Order of two Bloch levels at Γ in a hexagonal lattice with space group P6₃/mcm

A particle in the infinite continuum has H = −∇² + V, with

V = −0.1 C₁ + 0.1 C₂ − 0.1 C₃
C₁ = cos x + cos y + cos(x − y)
C₂ = [cos x + cos y + cos(x − y)] cos 2z
C₃ = [sin(2x − y) − sin(x − 2y) − sin(x + y)] sin z

The coordinates are the phases bᵢ·r of the cell's reciprocal basis, so ∇² = ∂x² + ∂x∂y + ∂y² + 0.5∂z², with energies in units of ħ²b₁²/2m. Reciprocal vectors G = (h, j, l) have integer entries, and |G|² = h² + hj + j² + 0.5l².

At Bloch vector k = (0, 0, 0), sector A is even under (x, y, z) → (−x, −x + y, z), and odd under (−y, −x, z + π) and (x, y, −z + π). Sector B is even under (−x, −x + y, z) and (x, y, −z + π), and odd under (−x + y, y, z + π). Bound their lowest levels, E_A and E_B, and Δ = E_B − E_A.

Bounds are rounded outwards (lower ones down, upper ones up). Percentages, and bounds on Δ for this V, come from the printed numbers.

Term by term V ≥ −(0.1×3 + 0.1×3 + 0.1×3) = −0.9, and subdividing the cell proves V ≥ v = −0.601.

Sector A has symmetrized waves of kinetic energy 0.5, 1.5, 3.5, …, of which ten are needed.

function | kinetic energy t | mean square
f₁ = cos z | 0.5 | 1/2
f₂ = [cos x + cos y + cos(x − y)] cos z | 1.5 | 3/4
f₃ = [cos(2x − y) + cos(x − 2y) + cos(x + y)] cos z | 3.5 | 3/4
f₄ = [cos 2x + cos 2y + cos(2x − 2y)] cos z | 4.5 | 3/4
f₅ = cos 3z | 4.5 | 1/2
f₆ = [sin(2x − y) − sin(x − 2y) − sin(x + y)] sin 2z | 5 | 3/4
f₇ = [cos x + cos y + cos(x − y)] cos 3z | 5.5 | 3/4
f₈ = [cos(2x − y) + cos(x − 2y) + cos(x + y)] cos 3z | 7.5 | 3/4
f₉ = [cos 2x + cos 2y + cos(2x − 2y)] cos 3z | 8.5 | 3/4
f₁₀ = [sin(3x − 2y) + sin(3x − y) − sin(2x − 3y) − sin(2x + y) − sin(x − 3y) − sin(x + 2y)] sin 2z | 9 | 3/2

C₁f₁ = f₂
C₂f₁ = (1/2) f₂ + (1/2) f₇
C₃f₁ = (1/2) f₆
Vf₁ = −0.05 f₂ − 0.05 f₆ + 0.05 f₇
C₁f₂ = (3/2) f₁ + f₂ + f₃ + (1/2) f₄
C₂f₂ = (3/4) f₁ + (1/2) f₂ + (1/2) f₃ + (1/4) f₄ + (3/4) f₅ + (1/2) f₇ + (1/2) f₈ + (1/4) f₉
C₃f₂ = (1/4) f₁₀
Vf₂ = −0.075 f₁ − 0.05 f₂ − 0.05 f₃ − 0.025 f₄ + 0.075 f₅ + 0.05 f₇ + 0.05 f₈ + 0.025 f₉ − 0.025 f₁₀

So f₁ has energy θ = 0.5, and squared couplings (after normalization) w₂ = 0.05²×(3/2) = 0.00375, w₆ = 0.05²×(3/2) = 0.00375 and w₇ = 0.05²×(3/2) = 0.00375. Orthogonal to f₁ and f₂, H ≥ t + v ≥ 3.5 − 0.601 = 2.899. So E = 0.4941 is a lower bound if the Schur complement of H − E on f₁ and f₂ is nonnegative. Each other function lowers that by at most the product of its couplings over t + v − E, which leaves 1/2 × [[a, b], [b, c]], with
a = 0.0059 − 0.00375/3.9049 − 0.00375/4.4049 ≥ 0.00408
c = 1.43385 − 0.00375/2.4049 − 0.0065625/3.4049 − 0.00375/4.4049 − 0.00375/6.4049 − 0.0009375/7.4049 − 0.001875/7.9049 ≥ 1.42856
|b| = |−0.075 − 0.00375/4.4049| ≤ 0.07586
As a > 0 and ac ≥ b², E_A ≥ 0.4941. From above, f₁ + u f₂ has energy (0.5 − 0.15 u + 2.175 u²)/(1 + 1.5 u²), and u = 0.052 gives E_A ≤ 0.4961.

Sector B starts at t = 0.5, 1.5, 3, …, of which twelve are needed.

function | t | mean square
g₁ = sin z | 0.5 | 1/2
g₂ = [cos x + cos y + cos(x − y)] sin z | 1.5 | 3/4
g₃ = sin(2x − y) − sin(x − 2y) − sin(x + y) | 3 | 3/2
g₄ = [cos(2x − y) + cos(x − 2y) + cos(x + y)] sin z | 3.5 | 3/4
g₅ = [cos 2x + cos 2y + cos(2x − 2y)] sin z | 4.5 | 3/4
g₆ = sin 3z | 4.5 | 1/2
g₇ = [sin(2x − y) − sin(x − 2y) − sin(x + y)] cos 2z | 5 | 3/4
g₈ = [cos x + cos y + cos(x − y)] sin 3z | 5.5 | 3/4
g₉ = sin(3x − 2y) + sin(3x − y) − sin(2x − 3y) − sin(2x + y) − sin(x − 3y) − sin(x + 2y) | 7 | 3
g₁₀ = [cos(2x − y) + cos(x − 2y) + cos(x + y)] sin 3z | 7.5 | 3/4
g₁₁ = [cos 2x + cos 2y + cos(2x − 2y)] sin 3z | 8.5 | 3/4
g₁₂ = [sin(3x − 2y) + sin(3x − y) − sin(2x − 3y) − sin(2x + y) − sin(x − 3y) − sin(x + 2y)] cos 2z | 9 | 3/2

C₁g₁ = g₂
C₂g₁ = −(1/2) g₂ + (1/2) g₈
C₃g₁ = (1/2) g₃ − (1/2) g₇
Vg₁ = −0.15 g₂ − 0.05 g₃ + 0.05 g₇ + 0.05 g₈
C₁g₂ = (3/2) g₁ + g₂ + g₄ + (1/2) g₅
C₂g₂ = −(3/4) g₁ − (1/2) g₂ − (1/2) g₄ − (1/4) g₅ + (3/4) g₆ + (1/2) g₈ + (1/2) g₁₀ + (1/4) g₁₁
C₃g₂ = (1/4) g₉ − (1/4) g₁₂
Vg₂ = −0.225 g₁ − 0.15 g₂ − 0.15 g₄ − 0.075 g₅ + 0.075 g₆ + 0.05 g₈ − 0.025 g₉ + 0.05 g₁₀ + 0.025 g₁₁ + 0.025 g₁₂

Here θ = 0.5, and w₂ = 0.15²×(3/2) = 0.03375, w₃ = 0.05²×3 = 0.0075, w₇ = 0.05²×(3/2) = 0.00375 and w₈ = 0.05²×(3/2) = 0.00375. Keeping g₁ and g₂, with E = 0.4557 below 3 − 0.601:
a = 0.0443 − 0.0075/1.9433 − 0.00375/3.9433 − 0.00375/4.4433 ≥ 0.03864
c = 1.34145 − 0.03375/2.4433 − 0.0140625/3.4433 − 0.00375/4.4433 − 0.00375/5.9433 − 0.00375/6.4433 − 0.0009375/7.4433 − 0.001875/7.9433 ≥ 1.32113
|b| = |−0.225 − 0.00375/4.4433| ≤ 0.22585
As a > 0 and ac ≥ b², E_B ≥ 0.4557. From above, g₁ + u g₂ has energy (0.5 − 0.45 u + 2.025 u²)/(1 + 1.5 u²), and u = 0.17 gives E_B ≤ 0.4620.

So far −0.0404 ≤ Δ ≤ −0.0321, which already puts B lower. Now let P project on a sector's n functions of least kinetic energy, listed above or not. Ritz's upper bound ignores the rest. Schur's lower bound keeps the couplings to them, but lowers V to −0.601 among them. Aronszajn's lowers W = V + 0.601 ≥ 0 to WP(PWP)⁻¹PW, and also bounds the second level, which Temple's inequality needs.

sector | n | Ritz (upper) | Schur | Aronszajn | Temple | (upper − best lower)/splitting | time
A | 1 | 0.500 | 0.489 | 0.489 | 0.472 | 29% | 6 ms
A | 3 | 0.4961 | 0.4941 | 0.4941 | 0.4877 | 5.3% | 4 ms
A | 7 | 0.4943819 | 0.4943766 | 0.4943767 | 0.4943418 | 0.014% | 5 ms
A | 16 | 0.49437722 | 0.49437701 | 0.49437701 | 0.49437434 | 0.00056% | 7 ms
B | 1 | 0.500 | 0.423 | 0.431 | 0.405 | 184% | 4 ms
B | 3 | 0.4592 | 0.4566 | 0.4566 | 0.4481 | 6.9% | 4 ms
B | 7 | 0.4581 | 0.4568 | 0.4568 | 0.4520 | 3.5% | 5 ms
B | 16 | 0.45692775 | 0.45692715 | 0.45692715 | 0.45691973 | 0.0016% | 6 ms

Hence −0.03745007 ≤ Δ ≤ −0.03744926, and B is lower. Among all the levels at this k (uncertified), E_A is band 3 and E_B is band 2.

First-order perturbation theory gives Δ = 0, missing the splitting. Second order gives 0.5 − 0.00375/1 − 0.00375/4.5 − 0.00375/5 ≈ 0.494667 for A, which is provably too high, by about 0.77% of |Δ|. For B it gives 0.5 − 0.03375/1 − 0.0075/2.5 − 0.00375/4.5 − 0.00375/5 ≈ 0.461667, which is provably too high, by about 13% of |Δ|.

By Hellmann–Feynman, ⟨C⟩ is a level's slope in that term's amplitude. Every term has mean 0 in f₁ and g₁. The means in the converged states are uncertified, and the last column is proved.

term | mean in state A | in state B | Δ without the term
C₁ | 0.16 | 0.54 | [−0.00351, −0.00350]
C₂ | 0.06 | −0.29 | [−0.00292, −0.00291]
C₃ | 0.02 | 0.07 | [−0.0347, −0.0346]